Slowest relaxation of a stirred mixture of 3 species

N particles react by
2A ⇌ A + C, k = 2 forward, 1 back
2A ⇌ 2C, k = 4 forward, 1 back
A + B ⇌ 2B, k = 2 forward, 1 back
A + B ⇌ 2C, k = 2 forward, 1 back
A + C ⇌ 2C, k = 2 forward, 1 back
at rates k·nn′/N, or k·n(n − 1)/N for like reactants. Bound the master equation's least nonzero decay rate Δ, over all compositions, as N → ∞.

All bounds are rounded outwards (lower ones down, upper ones up). The percentage width comes from the printed bounds.

Write dp/dt = −Hp/N. Detailed balance holds at A:B:C = 1:2:2, so H is similar to a sum of positive terms hᵢⱼ, one for each pair of particles. Two particles: H = [[12,0,−1,0,−2], [0,4,0,−2,−2], [−4,0,3,0,−2], [0,−2,0,2,0], [−8,−2,−2,0,6]] on AA,AB,AC,BB,CC; and H = 0 on any other pair. So a pair term has norm at most 14.154.

Upper bounds. The fractions obey a′ = −10a² − 4ab − ac + b² + 4c², b′ = −b² + c², c′ = 10a² + 4ab + ac − 5c². Near an equilibrium, linear observables are eigenfunctions up to an error of order 1/√N, so each nonzero eigenvalue x of the linearized dynamics is at least Δ. Its matrix is minus the Jacobian. For example, by composition A:B:C,
1:2:2 has [[30,0,−15], [0,4,−4], [−30,−4,19]]/5, x(5x² − 53x + 60) = 0, so Δ ≤ (53 − √1609)/10 ≤ 1.28877.

Lower bounds. H² sums products of pair terms that coincide (≥ 0), share one particle (T) or are disjoint (R ≥ 0). If T + tR ≥ κH for n particles and some fixed t, averaging over the n-subsets of N particles gives T + tR(n − 3)/(N − 3) ≥ κH(N − 2)/(n − 2). For large N the left side is at most H², so Δ ≥ κ/(n − 2). For n = 3, κ is the least generalized eigenvalue away from the zero mode. On the class of connected states on which H acts:
AAA,AAB,AAC,ABB,ABC,ACC,BBB,BBC,BCC,CCC: H = [[36,0,−2,0,0,−2,0,0,0,0], [0,20,0,−2,−1,−2,0,0,−2,0], [−12,0,18,0,0,−4,0,0,0,−6], [0,−4,0,10,0,0,−6,0,−2,0], [0,−4,0,0,7,0,0,−2,−2,−6], [−24,−4,−8,0,0,12,0,0,0,−6], [0,0,0,−4,0,0,6,0,0,0], [0,0,0,0,−2,0,0,2,0,0], [0,−8,0,−4,−2,0,0,0,6,0], [0,0,−8,0,−2,−4,0,0,0,18]], T = [[876,0,−70,0,0,−54,0,0,0,24], [0,224,8,−48,−12,−44,12,2,−12,18], [−420,8,230,0,8,−40,0,0,0,−90], [0,−96,0,84,4,4,−60,0,−4,0], [0,−48,32,8,32,24,0,−6,−8,−90], [−648,−88,−80,4,12,162,0,0,8,−102], [0,16,0,−40,0,0,36,0,4,0], [0,8,0,0,−6,0,0,0,4,0], [0,−48,0,−8,−8,16,12,4,4,12], [192,24,−120,0,−30,−68,0,0,4,228]], κ = −2.575
That proves nothing.

Lower bounds on Δ as n grows. Knabe's version uses only the n-particle gap ε and the pair term's norm, and the other columns are κ/(n − 2):
n | largest matrix | gap ε of H ≥ | Knabe (ε − 14.154)/(n − 2) | t = 0 | t = 1 | t = 100 | seconds
3 | 10 | 1.619 | none | fails (≈ −2.6) | fails (≈ −2.6) | fails (≈ −2.6) | 0.01
4 | 15 | 3.56 | none | fails (≈ −0.74) | 0.211 | 1.215 | 0.02
5 | 21 | 4.862 | none | 0.0921 | 1.01 | 1.2828 | 0.03
7 | 36 | 7.445 | none | 0.642 | 1.13 | 1.2860 | 0.03
10 | 66 | 11.31 | none | 0.924 | 1.194 | 1.2872 | 0.04
15 | 136 | 17.76 | 0.277 | 1.07 | 1.229 | 1.28789 | 0.09
25 | 351 | 30.65 | 0.717 | 1.10 | 1.255 | 1.28828 | 0.8

So 1.28828 ≤ Δ ≤ 1.28877, a width of 0.038% of the upper bound. A worst state (uncertified) at n = 25, t = 100 has mean composition 20:41:39%, against 20:40:40% for the best equilibrium above.